LiBe⁶⁺ at a bond length of 2, lowest π state: a short moment bootstrap, with its complete proof

An electron moves around two fixed nuclei on the z axis: A, of charge 4, at z = −1, and B, of charge 3, at z = 1. Its distances are a from A and b from B. E is the lowest level with angular momentum 1 about the z axis. In atomic units, without the constant Coulomb energy between A and B,
  H = −∇²/2 + V, with V = −4/a − 3/b.
A large variational calculation gives a computed E, which guides the searches but is not used in the proofs. The task is to bound E from both sides without a basis set, by a proof that can be checked by hand.

Use the prolate spheroidal coordinates λ = (a + b)/2 and μ = (a − b)/2, and let p = λ² − μ², so that λ ≥ 1, −1 ≤ μ ≤ 1 and V = μ/p − 7λ/p. The lowest state is unique and has no nodes beyond those that its symmetry forces, so it is χ times a function of λ and μ, where χ = x + iy. As ∇²χ = 0, ∇²(χf) = χΔf, where Δf = ∇²f + 2∇χ·∇f/χ. Then
  |∇λ|² = (λ² − 1)/p, |∇μ|² = (1 − μ²)/p, ∇λ·∇μ = 0, Δλ = 4λ/p, Δμ = −4μ/p.

Let ψ be the lowest state, ⟨X⟩ the mean of X with weight |ψ|², and g = ∇ ln(ψ/χ). For any function f, ⟨f(H − E)⟩ = 0, which after integrating by parts reads
  ⟨f|g|²/2 + f(V − E) − Δf/4⟩ = 0.
For any vector field Y, integrating by parts gives
  ⟨Y·g + div Y/2⟩ = 0,
where div includes the weight |χ|², so that div(h∇v) = ∇h·∇v + hΔv. Here Y and ∇f must stay bounded near the charges, have no jumps, and grow at most like a power, so that no boundary term is left. The bootstrap keeps a few of these identities, forgets that they come from a wave function, and allows any probability distribution of the configuration and of g that satisfies them. The bound is the lowest energy of any allowed distribution. An identity that this distribution already satisfies can't improve it alone. One that it violates may not either, if other distributions tie with it. To prove a bound, add the identities with multipliers, so that f and Y become sums. Completing the square in g gives
  ⟨f(V − E) − Δf/4 + div Y/2 − |Y|²/(2f)⟩ ≤ 0, provided that f ≥ 0.
So if the function in these brackets is nowhere negative with E₀ in place of E, then (E − E₀)⟨f⟩ ≥ 0, and E ≥ E₀. “Proved” means that this was verified rigorously for all configurations by Bernstein subdivision. Proved bounds are rounded outwards, the window comes from the printed bounds, and its percentage is rounded up. Limits are for ε → 0⁺, and a vanishing probability can still add to a mean that is large there. The distributions are rounded, so they meet even the kept identities only to within about 3% of their terms.

Each round scans a list of 18 simple identities for single additions, taking each f with its matching Y. It also looks for groups, by adding all the identities up to some degree and, if they gain, dropping the least useful in turn. It sets aside additions that gain too little, are numerically doubtful, or would bring more than 6 new identities or 11 in all. Of the rest it keeps the one with the largest estimate of ln(old gap/new gap)/(n + 1), even if another has a better bound. Here n is the number of identities added, and the gap is to the computed E. Any other additions shown are picked afterwards, and only if their bounds are worse and don't nearly tie. The tests on the distributions also come afterwards, and play no part in the choice.

Start with (1) and (2):
  (1) f = 1: ⟨|g|²⟩/2 + ⟨μ/p⟩ − 7⟨λ/p⟩ − E = 0.
  (2) Y = ∇λ: ⟨∇λ·g⟩ + 2⟨λ/p⟩ = 0.
With f = 1 and Y = 4∇λ, E ≥ −8 is proved.
The allowed distribution with the lowest energy is about this one (computed), which no wave function has:
  probability 1 at λ = 1/ε + 1, μ = 0 (far away, in the midplane), with g = −4∇λ
  probability 4ε at λ = 1, μ = ε − 1 (at A), with g = −4∇λ

Round 1. Some of the candidate identities, tested on this distribution with E = −8:
  (3) Y = ∇μ: ⟨∇μ·g⟩ − 2⟨μ/p⟩ = 0.
    Here the left side is 0 + 4.00 ≈ 4.00.
  (4) Y = μ∇λ: ⟨μ∇λ·g⟩ + 2⟨λμ/p⟩ = 0.
    Here the left side is 0 − 4.00 ≈ −4.00.
  (5) Y = μ∇μ: ⟨μ∇μ·g⟩ + ⟨1/p⟩/2 − 5⟨μ²/p⟩/2 = 0.
    Here the left side is 0 + 1.00 − 5.00 ≈ −4.00.
  (6) Y = λ∇μ: ⟨λ∇μ·g⟩ − 2⟨λμ/p⟩ = 0.
    Here the left side is 0 + 4.00 ≈ 4.00.
Adding identities to those kept so far would give (computed):
  (3): E ≥ −6.1
  (4): no gain (meaning under about 1% of what is left to gain)
  (5): E ≥ −3.8
  (6): E ≥ −6.5
Keep (5). With f = 1 and Y = 2.5∇λ − 2μ∇μ, E ≥ −3.8 is proved.
The allowed distribution with the lowest energy is about this one (computed), which no wave function has:
  probability 1 at λ = 1.48, μ = −0.63 (0.85 from A), with g = −2.5∇λ − 1.26∇μ

Round 2. Some of the candidate identities, tested on this distribution with E = −3.8:
  (3) as above.
    Here the left side is −0.424 + 0.703 ≈ 0.279.
  (4) as above.
    Here the left side is 1.05 − 1.04 ≈ 0.01.
Adding identities to those kept so far would give (computed):
  (3): E ≥ −3.63
  (4): no gain
Keep (3). With f = 1 and Y = 2.4∇λ + (0.7 − 1.39μ)∇μ, E ≥ −3.632 is proved.
The allowed distribution with the lowest energy is about this one (computed), which no wave function has:
  probability 0.936 at λ = 1.5, μ = −0.59 (0.91 from A), with g = −2.4∇λ − 1.52∇μ
  probability 0.064 at λ = 1.5, μ = 1 (on the axis, 0.50 from B), with g = −2.4∇λ + 0.69∇μ

Round 3. Some of the candidate identities, tested on this distribution with E = −3.632:
  (4) as above.
    Here the left side is 0.717 − 0.717 ≈ 0.000.
  (7) Y = μ²∇μ: ⟨μ²∇μ·g⟩ + ⟨μ/p⟩ − 3⟨μ³/p⟩ = 0.
    Here the left side is −0.170 − 0.239 + 0.150 ≈ −0.259.
  (8) Y = λμ∇μ: ⟨λμ∇μ·g⟩ + ⟨λ/p⟩/2 − 5⟨λμ²/p⟩/2 = 0.
    Here the left side is 0.432 + 0.408 − 0.834 ≈ 0.006.
  (9) f = λμ: ⟨λμ|g|²⟩/2 + ⟨λμ²/p⟩ − 7⟨λ²μ/p⟩ − E⟨λμ⟩ = 0.
    Here the left side is −1.62 + 0.33 + 3.77 − 2.66 ≈ −0.18.
  (10) Y = λμ∇λ: ⟨λμ∇λ·g⟩ + 5⟨λ²μ/p⟩/2 − ⟨μ/p⟩/2 = 0.
    Here the left side is 1.08 − 1.35 + 0.12 ≈ −0.15.
  (6) as above.
    Here the left side is −0.731 + 0.717 ≈ −0.014.
Adding identities to those kept so far would give (computed):
  (4): no gain
  (7): E ≥ −3.543
  (8): no gain
  (9) and (10): no gain
  (6): no gain
Keep (7). The optimum is near f = 1 and Y = 2.36∇λ + (0.801 − 1.42μ − 0.489μ²)∇μ.
The search goes on, and adds identities in two more rounds. A short proof is then sought for each round in turn, from the last back, and this is the latest round that gives one. The best bound proved along the way, by Bernstein subdivision, is E ≥ −3.504, with f = 1 − 0.035λ + 0.01λ² and Y = (2.055 + 0.19λ − 0.024λ²)∇λ + (0.774 − 1.361μ − 0.46μ²)∇μ.

For a short proof, settle for E₀ = −3.55. Try larger and larger scales for the multipliers, rounding them to whole numbers one at a time and optimizing the rest again. The shortest proof found has f = 50 and Y = 118∇λ + (40 − 71μ − 24μ²)∇μ. Then
  Δf = 0
  div Y = −(71 − 472λ + 208μ − 355μ² − 144μ³)/p
  |Y|² = 13924(λ² − 1)/p + (1 − μ²)(40 − 71μ − 24μ²)²/p
  U = f(V − E₀) − Δf/4 + div Y/2 = −0.5(71 + 228λ + 108μ − 355p − 355μ² − 144μ³)/p
No term of f is negative, so it remains to show that 2fU ≥ |Y|². Multiply by D = λ² − μ², which is positive:
  2DU = −71 − 228λ − 108μ + 355λ² + 144μ³
  D|Y|² = −12324 − 5680μ + 13924λ² + 1521μ² + 9088μ³ − 2545μ⁴ − 3408μ⁵ − 576μ⁶
  N = D(2fU − |Y|²) = 8774 − 11400λ + 280μ + 3826λ² − 1521μ² − 1888μ³ + 2545μ⁴ + 3408μ⁵ + 576μ⁶
N/(Df²) is lowest near λ = 1.5, μ = −0.51, so try simple squares, including some that are small there, along with factors that can't be negative in any configuration, and choose among them by linear programming:
  N = 937(3 − 2λ)² + 220(1 + μ)(1 − 3μ²)² + 36(1 + μ)²(1 − 4μ²)² + 3(1 − 2μ)² + 4μ²(1 + μ)(2 + 69μ²) + 78(λ − 1)² + 4 + 31μ² + μ⁴
In the final forms, every term is a product of squares and of factors that are nonnegative in the allowed ranges, so N ≥ 0 everywhere, and E ≥ −3.55.

For an upper bound, try ψ = χP exp(−S), with S = αλ and P a polynomial. With the parameters optimized (computed), a constant polynomial gives −3.3276. Add up to three more terms, one at a time, for as long as each closes at least 5% of the gap to the computed E and leaves the working short.
For the first of them, 10 candidates are tried. The best, and a few of those that do clearly worse, would give:
  μ: −3.3979
  λμ: −3.3848
  λ²μ²: −3.3690
  λ²: −3.3282
Keep μ.
The other nine are tried for the next term, and are listed in the same way:
  μ²: −3.4811
  λ³: −3.3982
  μ⁴: −3.4638
Keep μ².
The other eight are tried for the next term, and are listed in the same way:
  λμ: −3.4811
  μ⁴: −3.4822
  λ: −3.4811
  μ³: −3.4899
  λ²: −3.4812
Keep μ³.

Take S = 19λ/8 and P = 7 − 6μ + 9μ² − 4μ³. By the variational principle E ≤ ⟨WP² + |∇P|²/2⟩/⟨P²⟩, where ⟨X⟩ is now the mean of X with weight |χ|² exp(−2S). Here
  W = V + ΔS/2 − |∇S|²/2 = (361 − 288λ + 128μ − 361λ²)/(128p)
  P² = 49 − 84μ + 162μ² − 164μ³ + 129μ⁴ − 72μ⁵ + 16μ⁶
  |∇P|²/2 = 18(1 − 6μ + 12μ² − 6μ³ − 9μ⁴ + 12μ⁵ − 4μ⁶)/p
The volume element times |χ|² is proportional to (1 − μ²)(λ² − 1)(λ² − μ²), with μ from −1 to 1 and λ from 1 to ∞. Every integrand is then a polynomial times exp(−kλ), and the integrals Aₙ of λⁿ exp(−kλ) obey Aₙ = A₀ + nAₙ₋₁/k.
With the exact means, ⟨P²⟩ ≈ 87.46341 and ⟨WP² + |∇P|²/2⟩ ≈ −305.2295, which proves E ≤ −3.4897.

Together, −3.55 ≤ E ≤ −3.4897, a window of 0.0603. The continuum for this symmetry starts at 0, so the state is bound, and the window is at most 1.8% of its binding energy.